Exact dimer ground states of a spin-(½, ½, ½, ½, 1) chain with two dimers and a lone spin per cell

Each cell n ∈ ℤ has spins aₙ, bₙ, cₙ, dₙ and fₙ of lengths ½, ½, ½, ½ and 1 (ħ = 1), in that order. With Tₙ = aₙ + bₙ and Uₙ = cₙ + dₙ,

H = D + λV, D = Σₙ [0.5 Tₙ² + 0.5 Uₙ²], V = Σₙ [dₙ·Tₙ₊₁ + fₙ·Tₙ₊₁ + cₙ·Tₙ + 2 fₙ·Tₙ + aₙ·Uₙ].

Singlets on these dimers have energy 0. Bracket the range −λ₋ ≤ λ ≤ λ₊ in which no state is lower.

Bounds are rounded outwards (lower ones down, upper ones up), but values after ≈ are rounded to the nearest. Percentages come from the printed bounds.

If C is a spin, or a sum of spins, outside a dimer of total spin T, and has length at most ℓ, then −r T²/2 ≤ C·T ≤ ℓ T²/2, with r = 1 for ℓ = ½ and ℓ + 1 otherwise, the triplet being the worst case. H ≥ 0 as long as each dimer's term in D pays for its terms in λV.

For λ > 0, the terms of V, grouped by dimer, obey (dₙ₋₁ + fₙ₋₁ + cₙ + fₙ)·Tₙ + fₙ·Tₙ ≥ −(4 + 2) Tₙ²/2 and aₙ·Uₙ ≥ −Uₙ²/2, so λ₊ ≥ 1/6. H is also the sum of the translates of

0.5 T₂² + 0.5 U₂² + λ[d₁·T₂ + f₁·T₂ + c₂·T₂ + 2 f₂·T₂ + a₂·U₂],

which on d₁…f₂ first turns negative at |λ| = 0.2286 for total spin ½, 0.1948 for 3/2, 0.3231 for 5/2 and 1.0711 for 7/2 (and no sooner for any other), so λ₊ ≥ 0.194.

Any state with ⟨λV⟩ < 0 wins once |λ| > ⟨D⟩/|⟨V⟩|. Trial states that gained little or nothing are left out. As a product state that repeats every two cells, couple a₁ with b₁ to a singlet, so that ⟨a₁·b₁⟩ = −3/4; likewise c₁ with d₁; likewise c₂ with d₂; couple f₁ with a₂ to total spin ½, pointing up, so that ⟨f₁·a₂⟩ = −1, ⟨fᶻ₁⟩ = 2/3 and ⟨aᶻ₂⟩ = −1/6; likewise f₂ with b₂, pointing up. Per cell this has ⟨D⟩ = 7/18 and ⟨V⟩ = −5/3, so λ₊ ≤ 7/30 ≈ 0.2333. The best state of a finite run, with singlets and unpolarized lone spins elsewhere, gives λ₊ ≤ 0.2114 on f₁…f₂ (total spin 1), 0.2081 on c₁…f₂ (1) and 0.2080 on a₁…f₂ (1). Sharing each term among its copies in a cluster, equally or optimally, gives these lower bounds on λ₊:

best cluster tried of each length | equal shares | optimized | short of 0.208 by | time
d₁…f₂ | 0.194 | 0.194 | 6.7% | 0.04 s
f₁…b₃ | 0.118 | 0.2053 | 1.3% | 0.07 s
d₁…b₃ | 0.114 | 0.2054 | 1.3% | 0.1 s
a₁…f₂ | 0.158 | 0.2069 | 0.53% | 0.5 s
f₁…f₃ | 0.1984 | 0.2071 | 0.43% | 5 s

So 0.2071 ≤ λ₊ ≤ 0.208. The lower bound comes from the row f₁…f₃, and the upper from the finite run a₁…f₂, by separate certificates that are not printed.

For λ < 0, the terms of −V, grouped by dimer, obey −(dₙ₋₁ + fₙ₋₁ + cₙ + fₙ)·Tₙ − fₙ·Tₙ ≥ −(3 + 1) Tₙ²/2 and −aₙ·Uₙ ≥ −(1/2) Uₙ²/2, so λ₋ ≥ 1/4. H is also the sum of the translates of

0.325 T₁² + 0.175 T₂² + 0.5 U₁² + λ[d₁·T₂ + f₁·T₂ + c₁·T₁ + 2 f₁·T₁ + a₁·U₁],

which on a₁…b₂ first turns negative at |λ| = 0.7373 for total spin 1, 0.3084 for 2, 0.3193 for 3 and 0.4444 for 4 (and no sooner for any other), so λ₋ ≥ 0.308.

As a product state that repeats every cell, couple c₁ with d₁ to a singlet, so that ⟨c₁·d₁⟩ = −3/4; point a₁, b₁, f₁ up. Per cell this has ⟨D⟩ = 1 and ⟨V⟩ = 3, so λ₋ ≤ 1/3. Finite runs give λ₋ ≤ 0.3219 on f₁…f₂ (total spin 3), 0.3112 on c₁…f₂ (3), 0.3111 on a₁…f₂ (3) and 0.3110 on f₁…f₃ (4). The shares printed above for a₁…b₂ are rounded, so its optimized bound below is higher. Clusters give these lower bounds on λ₋:

best cluster tried of each length | equal shares | optimized | short of 0.311 by | time
a₁…b₂ | 0.239 | 0.3095 | 0.48% | 0.04 s
a₁…c₂ | 0.247 | 0.3095 | 0.48% | 0.05 s
a₁…d₂ | 0.244 | 0.3095 | 0.48% | 0.07 s
a₁…f₂ | 0.228 | 0.3098 | 0.39% | 0.4 s
f₁…f₃ | 0.288 | 0.3099 | 0.35% | 6 s

So 0.3099 ≤ λ₋ ≤ 0.311. The lower bound comes from the row f₁…f₃, and the upper from the finite run f₁…f₃, by separate certificates that are not printed.